The binding threshold of a well with an algebraic tail in three dimensions

(a) A particle in three dimensions has H = −∇² + V with V = gP and P = 1/(1 + r²)³ − 3/(1 + r²)⁴ (ħ²/2m = 1). Enclose the coupling g* > 0 above which it has a negative level with angular momentum ℓ = 1.
(b) As in (a), with P = 1/(1 + r²)³ − 4/(1 + r²)⁴.
(c) As in (a), with P = 1/(1 + r²)³ − 5/(1 + r²)⁴.

Bounds are rounded outwards (lower ones down, upper ones up). Gaps and percentages come from the rounded numbers as printed.

(a) Writing ψ = rYf(r), with Y a spherical harmonic, makes f a radial function in 5 dimensions, with ∇²f = f″ + 4f′/r and weight r⁴. Put y = 1/(1 + r²) ∈ (0, 1], so that y′ = −2ry², r² = 1/y − 1 and P = y³ − 3y⁴. For real W(r), integrating ‖f′ + Wf‖² by parts gives H = A†A + U, with A = d/dr + W and U = V + div W − W², where div W = W′ + 4W/r. As A†A ≥ 0, H ≥ inf U, and a number lies under U if the difference can be written with no negative term. If U ≥ 0 at some g, nothing binds there or at any smaller g.

At g = 23, W = r(y + 17y²/2) has
  div W = 3y + 21y²/2 + 34y³ and W² = y + 16y² + 221y³/4 − 289y⁴/4
  U = 2y − 11y²/2 + 7y³/4 + 13y⁴/4 = (13/4)y²(y − 1/2)² + 5y(y − 101/160)² + 39y/5120 ≥ 0
so g* ≥ 23.

Take f = φ = y⁴. Averaging over the normalized φ², ⟨yⁿ⁺¹⟩/⟨yⁿ⟩ = (2n + 11)/(2(n + 8)), so ⟨y⟩ = 11/16, ⟨y²⟩ = 143/288, ⟨y³⟩ = 143/384 and ⟨y⁴⟩ = 221/768. Then
  kinetic = ⟨64y − 64y²⟩ = 44 − 286/9 = 110/9
  potential/g = ⟨y³ − 3y⁴⟩ = 143/384 − 221/256 = −377/768
so it binds once g > (110/9)/(377/768) = 28160/1131, and g* ≤ 28160/1131 < 24.90.

So 23.00 ≤ g* ≤ 24.90, a gap of 7.9% of g* itself. Numerically (uncertified) g* ≈ 23.934. On the same scale the lower bound misses it by 3.9%, and the upper by 4.0%.

(b) Put y = 1/(1 + r²) ∈ (0, 1], so that y′ = −2ry², r² = 1/y − 1 and P = y³ − 4y⁴.

At g = 29/2, W = r(7y/4 + 7y²) has
  div W = 21y/4 + 21y²/2 + 28y³ and W² = 49y/16 + 343y²/16 + 49y³/2 − 49y⁴
  U = 35y/16 − 175y²/16 + 18y³ − 9y⁴ = y(y − 5/12)²(153/16 − 9y) + (15/16)y(y − 3/4)² ≥ 0
so g* ≥ 29/2.

Take f = (1 + 2y)φ with φ = y³. Averaging over the normalized φ², ⟨yⁿ⁺¹⟩/⟨yⁿ⟩ = (2n + 7)/(2(n + 6)), so ⟨y⟩ = 7/12, ⟨y²⟩ = 3/8, ⟨y³⟩ = 33/128, ⟨y⁴⟩ = 143/768, ⟨y⁵⟩ = 143/1024 and ⟨y⁶⟩ = 221/2048. Then
  kinetic = ⟨36y + 156y² + 64y³ − 256y⁴⟩ = 21 + 117/2 + 33/2 − 143/3 = 145/3
  potential/g = ⟨y³ − 12y⁵ − 16y⁶⟩ = 33/128 − 429/256 − 221/128 = −805/256
so it binds once g > (145/3)/(805/256) = 7424/483, and g* ≤ 7424/483 < 15.38.

So 14.50 ≤ g* ≤ 15.38, a gap of 5.9% of g* itself. Numerically (uncertified) g* ≈ 14.916. On the same scale the lower bound misses it by 2.8%, and the upper by 3.1%.

(c) Put y = 1/(1 + r²) ∈ (0, 1], so that y′ = −2ry², r² = 1/y − 1 and P = y³ − 5y⁴.

At g = 21/2, W = r(3y/2 + 7y²) has
  div W = 9y/2 + 10y² + 28y³ and W² = 9y/4 + 75y²/4 + 28y³ − 49y⁴
  U = 9y/4 − 35y²/4 + 21y³/2 − 7y⁴/2 = y(y − 1/2)²(63/16 − 7y/2) + (49/16)y(y − 9/14)² ≥ 0
so g* ≥ 21/2.

Take f = (1 + 4y)φ with φ = y². Averaging over the normalized φ², ⟨yⁿ⁺¹⟩/⟨yⁿ⟩ = (2n + 3)/(2(n + 4)), so ⟨y⟩ = 3/8, ⟨y²⟩ = 3/16, ⟨y³⟩ = 7/64, ⟨y⁴⟩ = 9/128, ⟨y⁵⟩ = 99/2048 and ⟨y⁶⟩ = 143/4096. Then
  kinetic = ⟨16y + 176y² + 384y³ − 576y⁴⟩ = 6 + 33 + 42 − 81/2 = 81/2
  potential/g = ⟨y³ + 3y⁴ − 24y⁵ − 80y⁶⟩ = 7/64 + 27/128 − 297/256 − 715/256 = −465/128
so it binds once g > (81/2)/(465/128) = 1728/155, and g* ≤ 1728/155 < 11.15.

So 10.50 ≤ g* ≤ 11.15, a gap of 6.0% of g* itself. Numerically (uncertified) g* ≈ 10.816. On the same scale the lower bound misses it by 2.9%, and the upper by 3.1%.